Delsarte–Yudin bounds for 81 particles on the sphere S³ with the soft-core repulsion 1/(1 + (r/0.8)⁶)

N = 81 classical particles lie on the unit sphere in ℝ⁴, and r is the chord between two. The energy E sums 1/(1 + (r/0.8)⁶) over all 3240 pairs, and E₀ is its minimum. Particles may coincide.

Bounds are rounded outwards (lower ones down, upper ones up). Gaps and the slack on the trial come from the printed bounds, and shares of the slack are rounded so that they add up.

Write 1/(1 + (r/0.8)⁶) as f(t), with t = x·y = 1 − r²/2. The zonal polynomials of S³ are P₁ = t, P₂ = (4t² − 1)/3, P₃ = 2t³ − t, P₄ = (16t⁴ − 12t² + 1)/5, P₅ = (16t⁵ − 16t³ + 3t)/3, … By the addition theorem, each structure factor S_k = 1 + (2/81) Σ_pairs P_k(t) is a sum of squares. For h = Σ c_k P_k,
E = 3280.5 c₀ − 40.5 h(1) + Σ_pairs (f − h) + 40.5 Σ_(k≥1) c_k S_k,
so E₀ ≥ 3280.5 c₀ − 40.5 h(1) if h ≤ f and c₁, c₂, … ≥ 0. Numerically f = 0.145 + 0.368 P₁ + 0.422 P₂ + 0.285 P₃ + 0.0751 P₄ − 0.0826 P₅ − 0.137 P₆ − 0.108 P₇ + … The negative P₅ term rules out h = f.

Linear programs find h, and interval arithmetic proves h ≤ f. The dual optimum (uncertified) gives a particle w partners at each contact point t, and its first negative S_k shows the least degree worth trying next.
degree | t (w) with w ≥ 0.01 | f(t) | lower bound | next S_k ≤ −0.002 (k ≤ 20) | seconds
1 | −0.013 (80) | 0.031 | 99 | S₂ = −26 | 0.06
2 | −1 (15.8), 0.231 (64.2) | 0.004, 0.067 | 177 | S₃ = −28 | 0.05
3 | −0.515 (38.9), 0.457 (40.7), 1 (0.43) | 0.009, 0.17, 1 | 312.2 | S₄ = −13 | 0.06
4 | −1 (3.5), −0.447 (34.5), 0.373 (38.5), 1 (3.5) | 0.004, 0.011, 0.117, 1 | 341.86 | S₇ = −1.9 | 0.05
7 | −0.975 (4), −0.434 (34.4), 0.378 (38), 1 (3.5) | 0.004, 0.011, 0.12, 1 | 342.15 | S₈ = −0.63 | 0.06
9 | −1 (3), −0.874 (1.4), −0.427 (34.6), 0.384 (37.7), 1 (3.4) | 0.004, 0.005, 0.011, 0.123, 1 | 342.24 | S₁₃ = −0.40 | 0.07
13 | −0.997 (3.2), −0.859 (1.2), −0.426 (34.6), 0.384 (37.7), 1 (3.4) | 0.004, 0.005, 0.011, 0.123, 1 | 342.24 | – | 0.08

The best of 300 descents puts the particles on 20 sites, to within r = 0.02: 2 sites holding 5, 17 sites holding 4 and 1 site holding 3. Between sites t runs from −1 to 0.481. Its S_k start 0.0073, 0.015, 0.010, 0.56, 0.22, 18, 0.11. Its verified energy gives 342.24 ≤ E₀ ≤ 347.60. Random positions average 468.2, so the correlation energy (the amount that the upper bound saves) is 120.6. Relative to the correlation energy, the gap is 206% at degree 1, 141% at 2, 29% at 3, 4.8% at 4, 4.5% at 7, 4.4% at 9 and 4.4% at 13.

A short certificate is exactly
h = 0.11653 + 0.2906 P₁ + 0.3173 P₂ + 0.2073 P₃ + 0.0681 P₄,
with h ≤ f proved on 22 subintervals. It has h(1) = 0.99983 against f(1) = 1, so E₀ ≥ 341.78. Its slack on the trial is 5.82. From unrounded values, the S_k supply 32.7% of that, including S₂ (3.4%) and S₄ (26.4%). The table shares out the rest, assigning the trial's pairs to the nearest local minimum of f − h.
t | P₁, P₂, P₃, P₄ | f | h | pairs | share of slack
−1 | −1, 1, −1, 1 | 0.00408 | 0.00403 | 164 | 0.5%
−0.448 | −0.448, −0.066, 0.268, −0.153 | 0.01068 | 0.01067 | 1474 | 11.4%
0.373 | 0.373, −0.148, −0.269, −0.072 | 0.11734 | 0.11731 | 1477 | 55.0%
1 | 1, 1, 1, 1 | 1.00000 | 0.99983 | 125 | 0.4%

The same h gives E₀ ≥ 0.058265N² − 0.499915N for every N.
N | lower | trial's sites × occupancy | upper
79 | 324.13 | 2×5 + 16×4 + 1×3 + 1×2 | 330.59
80 | 332.90 | 10×5 + 6×4 + 2×3 | 339.94
81 | 341.78 | 2×5 + 17×4 + 1×3 | 347.60
82 | 350.78 | 9×5 + 7×4 + 3×3 | 358.45
83 | 359.89 | 5×5 + 13×4 + 2×3 | 366.84

Must particles come close? If all pairs have r ≥ r₀, h ≤ f is only needed there, and degree 20 gives E ≥ 342.76 for r₀ = 0.05, E ≥ 344.32 for r₀ = 0.1 and E ≥ 353.14 for r₀ = 0.2. The last exceeds the upper bound, so every ground state has a pair with r < 0.2.